Is there a gap in a qubit chain with the moves 010 ↔ 100 and 011 ↔ 110?

Each site of an infinite chain has the states |0⟩, |1⟩, and H = Σhᵢ, where hᵢ acts on 3 consecutive sites as P₁ + P₂ + 2P₃, with orthogonal projectors on
P₁: 2|010⟩ − |100⟩
P₂: 3|011⟩ + |110⟩
P₃: |101⟩
Bound Δ, the infimum of the positive spectrum over all finite defects and domain walls between zero-energy states.

All bounds are rounded outwards (lower ones down, upper ones up). The percentage width comes from the printed bounds, as does the percentage after “at least”, which is rounded down.

The moves conserve the count N(1). Up to period 3, the repeating patterns on which no term acts are 0 and 1.

Upper bounds. H maps a finite defect in such patterns only to other shapes and positions of it, and any positive level among these is at least Δ (z is the Bloch phase per step, tried at ±1). A search of hundreds of defects for low levels gave these examples:
- …111 0 111… only hops, in steps of 2. On it 10H = 30 + 3z + 3z⁻¹. At z = −1 this is 12/5.
- …000 1 000… only hops, in steps of 1. On it 5H = 5 − 2z − 2z⁻¹. At z = 1 this is 1/5.

On 4 sites, h₁+h₂ splits the strings on which it acts into connected classes:
0010 0100 1000: [[4,−2,0], [−2,5,−2], [0,−2,1]]/5, eigenvalues 0, 3/5, 7/5
0011 0110 1010 1100: [[9,3,0,0], [3,10,0,3], [0,0,28,−4], [0,3,−4,3]]/10, characteristic polynomial 500x⁴ − 2500x³ + 3645x² − 1735x + 162, eigenvalues 0.122, 0.710, 1.30, 2.86
0101 1001: [[14,−2], [−2,1]]/5, characteristic polynomial 5x² − 15x + 2, eigenvalues (15 − √185)/10, (15 + √185)/10
0111 1101: [[9,3], [3,21]]/10, characteristic polynomial 5x² − 15x + 9, eigenvalues (15 − 3√5)/10, (15 + 3√5)/10
1011 1110: [[29,3], [3,1]]/10, characteristic polynomial 5x² − 15x + 1, eigenvalues (15 − √205)/10, (15 + √205)/10

On 5 sites, h₁+h₂+h₃ has these classes:
00010 00100 01000 10000: [[4,−2,0,0], [−2,5,−2,0], [0,−2,5,−2], [0,0,−2,1]]/5, characteristic polynomial x(x − 1)(25x² − 50x + 17), eigenvalues 0, (5 − 2√2)/5, 1, (5 + 2√2)/5
00011 00110 01010 01100 10010 10100 11000: [[9,3,0,0,0,0,0], [3,10,0,3,0,0,0], [0,0,36,−4,−4,0,0], [0,3,−4,12,0,0,3], [0,0,−4,0,10,−4,0], [0,0,0,0,−4,30,−4], [0,0,0,3,0,−4,3]]/10, eigenvalues 0.141, 0.591, 0.857, 1.08, …
00101 01001 10001: [[14,−2,0], [−2,5,−2], [0,−2,1]]/5, characteristic polynomial 25x³ − 100x² + 81x − 2, eigenvalues 0.0255, 1.09, 2.89
00111 01101 10101 11001: [[9,3,0,0], [3,30,0,3], [0,0,48,−4], [0,3,−4,3]]/10, characteristic polynomial 500x⁴ − 4500x³ + 11845x² − 8895x + 1476, eigenvalues 0.231, 0.861, 3.07, 4.84
01011 01110 10011 10110 11010 11100: [[37,3,−4,0,0,0], [3,10,0,0,3,0], [−4,0,11,3,0,0], [0,0,3,30,0,3], [0,3,0,0,29,−4], [0,0,0,3,−4,3]]/10, eigenvalues 0.204, 0.910, 1.02, 2.98, …
01111 11011 11110: [[9,3,0], [3,30,3], [0,3,1]]/10, characteristic polynomial 100x³ − 400x² + 291x − 18, eigenvalues 0.0681, 0.860, 3.07
10111 11101: [[29,3], [3,21]]/10, eigenvalues 2, 3

A short certificate, checked exactly, is M = 0.15{h₁,h₂} + 0.36{h₂,h₃} + 0.49{h₃,h₄} + 0.3{h₁,h₃} + 0.6{h₂,h₄} + 0.1{h₃,h₅} + 0.4{h₁,h₄} + 0.6{h₂,h₅} + {h₁,h₅} + ΣᵢΣ_P aᵢ(P) g(P) Pᵢ ≥ 0, where h = Σg(P) P:
projector | g | a₁, a₂, a₃, a₄, a₅ | g − Σa
P₁ | 1 | 0.05, 0.19, 0.34, 0.29, 0.01 | 0.12
P₂ | 1 | 0.02, 0.04, 0.34, 0.47, 0.01 | 0.12
P₃ | 2 | 0.23, 0.73, 0.95, −0.04, 0.01 | 0.12
The anticommutators have total weight 1 at each distance up to 4, as in H², and farther terms commute and have products ≥ 0. So the translates of M add up to at most H² − 0.12H, and Δ ≥ 0.12.

Lower bounds. Let εₘ be the least nonzero level of m consecutive terms with open ends. Terms more than 2 apart commute, so their products are ≥ 0, and ‖h‖ ≤ 2. Squaring the block and adding its translates, as Knabe did, then gives Δ ≥ (mεₘ − 2² × 2)/(m − 2), which no length below makes positive. More flexibly, a semidefinite program makes Σᵢⱼhᵢhⱼ/(m − |i − j|) − γΣhᵢ/m + Y⊗1 − 1⊗Y ≥ 0 on the block, where Y acts on the excited states of m − 1 terms, within each class of strings that they connect. Over all translates Y cancels and only distant products are missing, so H² ≥ γH and Δ ≥ γ.
m | largest matrix | εₘ ≥ | in the class of | unknowns in Y | γ | seconds
3 | 7 | 0.0254 | 00101 | 22 | 0.149 | 0.05
4 | 13 | 0.00571 | 000101 | 80 | 0.199999 | 0.08
5 | 24 | 0.00137 | 0000101 | – | not run | 0.02
6 | 46 | 0.000339 | 00000101 | – | not run | 0.03
7 | 86 | 0.00008 | 000000101 | – | not run | 0.05
8 | 166 | 0.00002 | 0000000101 | – | not run | 0.1
9 | 314 | 0.000005 | 00000000101 | – | not run | 0.3

What mattered at m = 4. Each version of that inequality is limited by a worst block state (uncertified), whose products at distance 0, 1, … add up to about the best γ, in units of its energy. With Y = 0 it has 2, 11, 58, 29% of its energy on successive terms, whereas Y forces equal shares.
version | % of its energy in the leading parts of h | products by distance | γ
Y = 0 | P₁: 71, P₃: 29 | 1.286, −1.699, ≈0, ≈0 | none
no products beyond distance 2 | P₁: 46, P₃: 34, P₂: 20 | 1.334, −1.021, −0.158 | 0.155
full | P₁: 100 | 1.000, −0.800, ≈0, ≈0 | 0.199999

So 0.199999 ≤ Δ ≤ 1/5, a width of under 0.001% of the upper bound. The level ε₉ ≤ 0.000006, with ≈0, ≈0, <1, <1, 1, 4, 14, 58, 23% of its energy on successive terms, lies at least 99% below Δ: the ends put it inside the bulk gap.